Band minimum with Rashba spin–orbit coupling, in an oblique lattice with plane group p2

A spin-½ particle in the infinite plane has H = p² + 1.5 p₁σy − 1.5 p₂σx + V, where p₁ and p₂ are the components of −i∇ along ∇x and across it (on the side of ∇y), and

V = 0.3 C₁ + 0.2 C₂ − 0.2 C₃
C₁ = cos x
C₂ = cos y
C₃ = cos(x − y)

The coordinates are the phases bᵢ·r of the cell's reciprocal basis, so ∇² = ∂x² + 0.5∂x∂y + 1.25∂y², with energies in units of ħ²b₁²/2m. Reciprocal vectors G = (h, j) have integer entries, and |G|² = h² + 0.5hj + 1.25j². Bound its least energy E₁ over all Bloch vectors. Γ is the point k = 0.

Bounds are rounded outwards (lower ones down, upper ones up), and squared distances are rounded up. Percentages come from the printed numbers.

Term by term, V ≥ v = −(0.3×1 + 0.2×1 + 0.2×1) = −0.7. First bound E₀, the least energy of p² + V, whose eigenfunction is positive and so fully symmetric.

function | t = p² | mean square
f₁ = 1 | 0 | 1
f₂ = cos x | 1 | 1/2
f₃ = cos y | 1.25 | 1/2
f₄ = cos(x − y) | 1.75 | 1/2
f₅ = cos(x + y) | 2.75 | 1/2
f₆ = cos 2x | 4 | 1/2
f₇ = cos(2x − y) | 4.25 | 1/2

C₁f₁ = f₂
C₂f₁ = f₃
C₃f₁ = f₄
Vf₁ = 0.3 f₂ + 0.2 f₃ − 0.2 f₄
C₁f₂ = (1/2) f₁ + (1/2) f₆
C₂f₂ = (1/2) f₄ + (1/2) f₅
C₃f₂ = (1/2) f₃ + (1/2) f₇
Vf₂ = 0.15 f₁ − 0.1 f₃ + 0.1 f₄ + 0.1 f₅ + 0.15 f₆ − 0.1 f₇

Orthogonal to f₁ and f₂, p² + V ≥ t + v ≥ 1.25 − 0.7 = 0.55. So E = −0.105 is a lower bound if the Schur complement of p² + V − E on f₁ and f₂ is nonnegative. Each other function lowers that by at most the product of its couplings over t + v − E, which leaves [[a, b], [b, c]], with
a = 0.105 − 0.02/0.655 − 0.02/1.155 ≥ 0.0571
c = 0.5525 − 0.005/0.655 − 0.005/1.155 − 0.005/2.155 − 0.01125/3.405 − 0.005/3.655 ≥ 0.5335
|b| = |0.15 + 0.01/0.655 + 0.01/1.155| ≤ 0.174
As a > 0 and ac ≥ b², E₀ ≥ −0.105. From above, f₁ + u f₂ has energy (0.3 u + 0.5 u²)/(1 + 0.5 u²), and u = −0.29 gives E₀ ≤ −0.043. More functions give −0.0808 ≤ E₀ ≤ −0.0807.

Without V the least energy is min [p² − 1.5 |p|] = −0.5625, so E₁ ≥ −1.263. Multiplying the minimizing spinor plane wave by that eigenfunction gives E₁ ≤ E₀ − 0.5625 ≤ −0.643. Completing squares, H = (p₁ + 0.75σy)² + (p₂ − 0.75σx)² − 1.125 + V. A gauge field, even a matrix one, can't bring the kinetic energy below that of the spinor's modulus, so this diamagnetic inequality gives E₁ ≥ E₀ − 1.125 ≥ −1.206. Or give a share s of p² to the spin terms and the rest to V, and add the two parts' least energies. These rows include the best of s = 0.1, 0.2, …, 0.9:

s | spin part ≥ | lattice part ≥ | E₁ ≥
0.6 | −0.938 | −0.198 | −1.136
0.8 | −0.704 | −0.317 | −1.021

V's symmetries, with the spin turned to match, and time reversal leave 1/2 of the zone, a polygon with corners (5/38, −10/19), (−5/38, 10/19), (23/38, −8/19), (15/38, 8/19) and (15/38, −11/19). Keep 82 spinor waves, and use H ≥ p² − 1.5 |p| − 0.7 on the rest, with |p| ≥ |G| − max |k|, in a Schur complement at energy 0.5, to get a lower matrix. Cut the domain into cells, and let μ be the lower matrix's least eigenvalue at k, which is at most the lowest band there. For any point c, μ − |k − c|² is concave in k, so its least value at the corners bounds the whole cell. With rounded entries, eight triangles give E₁ ≥ −0.857:

corners | μ there | c | squared distance to c | least difference
(0, 0), (−5/38, 10/19), (15/76, 4/19) | −0.700, −0.761, −0.755 | (−0.05, 0.31) | 0.115, 0.057, 0.062 | −0.818
(5/38, −10/19), (0, 0), (5/19, −1/19) | −0.761, −0.700, −0.731 | (0.19, −0.31) | 0.069, 0.127, 0.098 | −0.830
(5/38, −10/19), (23/38, −8/19), (5/19, −1/19) | −0.761, −0.773, −0.731 | (0.33, −0.36) | 0.091, 0.073, 0.113 | −0.852
(5/38, −10/19), (23/38, −8/19), (15/38, −11/19) | −0.761, −0.773, −0.773 | (0.38, −0.47) | 0.073, 0.060, 0.015 | −0.834
(15/76, 4/19), (−5/38, 10/19), (15/38, 8/19) | −0.755, −0.761, −0.773 | (0.14, 0.47) | 0.081, 0.071, 0.062 | −0.836
(5/19, −1/19), (0, 0), (15/38, 8/19) | −0.731, −0.700, −0.773 | (0.23, 0.24) | 0.104, 0.153, 0.084 | −0.857
(5/19, −1/19), (1/2, 0), (15/38, 8/19) | −0.731, −0.707, −0.773 | (0.34, 0.21) | 0.103, 0.064, 0.065 | −0.838
(5/19, −1/19), (23/38, −8/19), (1/2, 0) | −0.731, −0.773, −0.707 | (0.47, −0.27) | 0.080, 0.037, 0.097 | −0.811

Ritz's value at about (0.373, −0.431), found by the bisection below, gives E₁ ≤ −0.778908. The slack is the distance to the best upper bound, as a share of E₀ − E₁ ≈ 0.698. Now bisect the worst cell repeatedly, each half keeping its parent's bound if that is better. Here the corner values and distances aren't rounded.

method | E₁ ≥ | slack | time
diamagnetic | −1.206 | 61% | –
sharing, s = 0.8 | −1.021 | 35% | –
three triangles | −1.111 | 48% | 16 ms
eight triangles | −0.854 | 11% | 58 ms
30 triangles | −0.792 | 1.9% | 0.3 s
120 triangles | −0.778954 | 0.0066% | 1.1 s

So −0.778954 ≤ E₁ ≤ −0.778908. At Γ the band is at least −0.700, so the minimum isn't there. The spin terms gain between 1.24 and 1.25 times what they do without V. At other couplings:

spin–orbit terms times | E₀ − E₁ | without V | a near-best k
0.5 | [0.176, 0.177] | 0.141 | (0.39, −0.25)
1 | [0.698, 0.699] | 0.563 | (0.37, −0.43)
1.5 | [1.458, 1.459] | 1.266 | (0.11, −0.07)